Bounds from concavity in the t–J model on the kagome strip at n = 1/2

Spin-½ electrons move on an infinite one-dimensional lattice with sites A, B, C, D and E in each cell, and the operators c are projected so that no site is doubly occupied. Each cell's bonds, with the far end's cell offset in brackets, are of three types:
  α (spokes): A–B, A–C, A–D, A–E
  β (edges): B–D, C–E
  γ (edges): D–B(1), E–C(1)
Coordination numbers are 4 for A, and 3 for B, C, D and E.

  H = Σ_bonds [−t T_ij + J(S_i·S_j − (1/4) n_i n_j)],

with T_ij = Σ_σ (c†_iσ c_jσ + h.c.), n_i = n_i↑ + n_i↓ and S_i the spin at i. Here t = −1 and J = 1.5. There are n = 1/2 electrons per site, or 5/2 per cell, and e is the ground-state energy per site. What do energy bounds at other values of J prove about w = ⟨∂H/∂J⟩ per site, in any ground state at J = 1.5?

Bounds on e and w are rounded outwards (lower ones down, upper ones up), and a tiny safety margin can shift even round values. Gaps come from the printed numbers.

Here w = 0.8⟨S_i·S_j on α bonds⟩ − 0.2⟨n_i n_j on α bonds⟩ + 0.4⟨S_i·S_j on β bonds⟩ − 0.1⟨n_i n_j on β bonds⟩ + 0.4⟨S_i·S_j on γ bonds⟩ − 0.1⟨n_i n_j on γ bonds⟩, averaged over equivalent terms. The ground state at J = 1.5 is a trial state at any other J, so e(J) ≤ e(1.5) + (J − 1.5)w. A lower bound at a larger J therefore limits w from below, and one at a smaller J from above.

Lower bounds come from Anderson's argument. In a symmetry-averaged state equivalent terms have equal means, so one cell of H − μ Σ n_i has the same mean as any cluster operator h with the same total coefficient for each type of term. That mean is at least the lowest level of h over all particle numbers. The equivalent sites are B ~ C ~ D ~ E. The coefficients are optimized on the sites D0 A1 B1 D1 B2, and then on A0 B0 C0 D0 E0 A1 B1 C1 D1 E1, there with T_ij and S_i·S_j allowed on further pairs, in 3 s a point. Sites are named by position, so B1 is site B of cell 1. Upper bounds are from matrix-product states of bond dimension up to 56. The gap between the two is given relative to the energy that the upper bound gains over uncorrelated sites, filled at random.

At J = 1.5, with sites numbered from 1 as listed, the coefficients on five sites, at μ = −1.68, round to
  h = 4(T_23 + T_24)/2 + 2 T_34 + 2(T_13 + T_45)/2 + 6(S_2·S_3 + S_2·S_4)/2 + 3 S_3·S_4 + 3(S_1·S_3 + S_4·S_5)/2 − 1.5(n_2 n_3 + n_2 n_4)/2 − 0.75 n_3 n_4 − 0.75(n_1 n_3 + n_4 n_5)/2 + 1.68 n_2 + 0.87(n_1 + n_5)/2 + 5.85(n_3 + n_4)/2.
With 0, 1, 2, … electrons the lowest levels are about 0.00, −0.35, −1.015, −1.012, −0.63, 1.60. The proved minimum gives e ≥ [−1.0146 − 1.68 × 2.5]/5 ≥ −1.043.

At J = 3, the coefficients on five sites, at μ = −2.99, round to
  h = 4(T_23 + T_24)/2 + 2 T_34 + 2(T_13 + T_45)/2 + 12(S_2·S_3 + S_2·S_4)/2 + 6 S_3·S_4 + 6(S_1·S_3 + S_4·S_5)/2 − 3(n_2 n_3 + n_2 n_4)/2 − 1.5 n_3 n_4 − 1.5(n_1 n_3 + n_4 n_5)/2 + 2.99 n_2 + 0.92(n_1 + n_5)/2 + 11.04(n_3 + n_4)/2.
The levels are about 0.000, 0.16, 0.010, 0.014, 0.11, 1.35. The proved minimum gives e ≥ [−0.0001 − 2.99 × 2.5]/5 ≥ −1.496. A separate certificate, not shown, has less rounded coefficients, and its own minimum over all particle numbers gives −1.493.

The table's other lower bounds, including all those on 10 sites, come from separate certificates that are not shown. Unless stated otherwise, what follows uses the better lower bound in each row.
J | lower bound, 5 sites | lower bound, 10 sites | upper bound | uncorrelated sites | gap
0 | −0.873 | −0.808 | – | – | –
0.375 | −0.882 | −0.823 | – | – | –
0.75 | −0.904 | −0.859 | −0.830 | −0.075 | 3.8%
1.125 | −0.951 | −0.922 | – | – | –
1.5 | −1.043 | −1.003 | −0.955 | −0.150 | 6.0%
2.25 | −1.260 | −1.182 | – | – | –
3 | −1.493 | −1.397 | −1.319 | −0.300 | 7.7%
4.5 | −2.040 | −1.992 | – | – | –
6 | −2.720 | −2.655 | – | – | –

The chords from J = 1.5 are:
  to 0: w ≤ (−0.955 + 0.808)/1.5 ≤ −0.098
  to 0.375: w ≤ (−0.955 + 0.823)/1.125 ≤ −0.117
  to 0.75: w ≤ (−0.955 + 0.859)/0.75 ≤ −0.128
  to 1.125: w ≤ (−0.955 + 0.922)/0.375 ≤ −0.088
  to 2.25: w ≥ (−1.182 + 0.955)/0.75 ≥ −0.303
  to 3: w ≥ (−1.397 + 0.955)/1.5 ≥ −0.295
  to 4.5: w ≥ (−1.992 + 0.955)/3 ≥ −0.346
  to 6: w ≥ (−2.655 + 0.955)/4.5 ≥ −0.378
So −0.295 ≤ w ≤ −0.128, from J = 3 and 0.75. The trial state has −0.192 (uncertified). With five sites the range is −0.359 to −0.068. The short chord to 2.25 is not the best, and over so small a step the gap 0.048 amounts to 0.064 in w.

At J = 0.75 the best chords go to 1.5 and 0: w ≥ (−1.003 + 0.830)/0.75 ≥ −0.231 and w ≤ (−0.830 + 0.808)/0.75 ≤ −0.029, against −0.136 in the trial state.
At J = 3 the best chords go to 6 and 1.125: w ≥ (−2.655 + 1.319)/3 ≥ −0.446 and w ≤ (−1.319 + 0.922)/1.875 ≤ −0.211, against −0.289 in the trial state.
These two ranges overlap, so they do not prove that w changes at all. Concavity also fills in the table: e(1.875) is at least the average of −1.003 and −1.182, so at least −1.093, and at most −0.955 + 0.375 × (−0.128) ≤ −1.003.